A strict-correlation bound on the ground state of six electrons hopping on 8 sites of a triangular lattice

A finite lattice model has six spin-½ electrons, at most two per site. Along two unit vectors at 60°, the sites are A (1,0), B (2,0), C (0,1), D (1,1), E (2,1), F (3,1), G (0,2), H (1,2):

   A B
  C D E F
   G H

The gate-screened pair energy 120(1/r − 1/√(r² + 9)) is rounded to w = 82, 35, 27, 15, 12 at squared distances r² = 1, 3, 4, 7, 9. A pair on one site has w = 160. An attraction −w to D (−160 on the site itself) gives the rounded site energies v = A −82, B −82, C −82, D −160, E −82, F −27, G −82, H −82. With n_i counting the particles on site i, the Hamiltonian is Ĥ = T + Σ v_i n_i + W, where W is the total repulsion and T hops with amplitude −t = −15 along the bonds AB, AC, AD, BD, BE, CD, CG, DE, DG, DH, EF, EH, GH. E₀ is its lowest eigenvalue.

Bounds are rounded outwards (lower ones down, upper ones up). Gaps come from the printed numbers.

The pair energies are
    A   B   C   D   E   F   G   H
A 160  82  82  82  35  15  35  27
B     160  35  82  82  35  27  35
C         160  82  27  12  82  35
D             160  82  27  82  82
E                 160  82  35  82
F                     160  15  35
G                         160  82
H                             160

Upper bounds. Without hopping, the best configuration (list of occupied sites) is ABCFGH, with repulsion 634 and site energy −437, so E₀ ≤ 197. A trial vector from diagonalizing 3136 states of least |S_z| gives E₀ ≤ 121.29, with ⟨n⟩ = A 0.85, B 0.92, C 0.87, D 0.38, E 0.22, F 1.00, G 0.85, H 0.92 (rounding makes them total 6.01). Gaps are relative to the 75.71 that hopping gains.

Lower bounds. For any potential u, Ĥ = (T + Σ (v_i + u_i) n_i) + (W − Σ u_i n_i). The first part describes free fermions, and is at least the sum of its lowest filled levels, which are rounded down here. The second is classical, and is at least its minimum over the 784 configurations.
1. Take u = 0. The filled levels sum to −2·179.95 − 2·98.19 − 2·97.00 = −750.28. The classical minimum is 634, at ABCFGH. So E₀ ≥ −116.28 (gap 314%).
2. Take u = −v, which leaves bare hopping. The filled levels sum to −2·55.19 − 2·19.43 − 2·15.00 = −179.24. The classical minimum is 634 − 437 = 197, at ABCFGH. So E₀ ≥ 17.76 (gap 137%).
3. Take the mean field of the trial occupations, Σ_{j≠i} w_ij ⟨n_j⟩ + 80⟨n_i⟩, rounded and shifted: u = (114, 104, 114, 228, 156, 0, 114, 104). The filled levels sum to −2·29.74 − 2·13.58 + 2·11.18 = −64.28. The classical minimum is 775 − 726 = 49, at ACDEFG. So E₀ ≥ −15.28 (gap 180%).
4. Maximize over u, which is Kohn–Sham theory with the strictly correlated functional, and round: u = (57, 65, 52, 161, 109, 0, 57, 65). The filled levels sum to −2·69.28 − 2·36.53 − 2·34.15 = −279.92. The classical minimum is 634 − 296 = 338, at ABCFGH (tied with ABDFGH). So E₀ ≥ 58.08 (gap 83%).

Before u is rounded, mixtures of the free ground states and of the classical minima share one density, A 1.00, B 0.72, C 0.87, D 0.42, E 0.28, F 1.00, G 1.00, H 0.72 (uncertified; rounding makes them total 6.01). The determinant of the filled levels is itself a trial state, with energy at most 194.7. The gap of 63.21 has two sources: the trial vector lies 31.14 above step 4's sum of levels and 32.07 above its classical minimum. Eight of the vector's likeliest configurations are
configuration | repulsion W | Σu | W − Σu above its minimum | probability
ABCFGH | 634 | 296 | 0 | 0.288
ABCDFH | 748 | 400 | 10 | 0.061
BCDFGH | 748 | 400 | 10 | 0.061
ABDFGH | 743 | 405 | 0 | 0.049
ABCFHH | 685 | 304 | 43 | 0.042
BBCFGH | 685 | 304 | 43 | 0.042
ABCEFG | 681 | 340 | 3 | 0.032
ACEFGH | 681 | 340 | 3 | 0.032

Changing the hopping, with u optimized anew and each gap relative to that hopping's gain:
t | E₀ ≥, with u = 0 | E₀ ≥, best u | E₀ ≤ | gap
2 | −26.1 | 184.26 | 195.58 | 797%
5 | −44.5 | 159.70 | 187.55 | 295%
15 | −116.3 | 58.08 | 121.29 | 83%
50 | −500.1 | −336.43 | −244.48 | 21%
200 | −2277.9 | −2107.74 | −1999.80 | 4.9%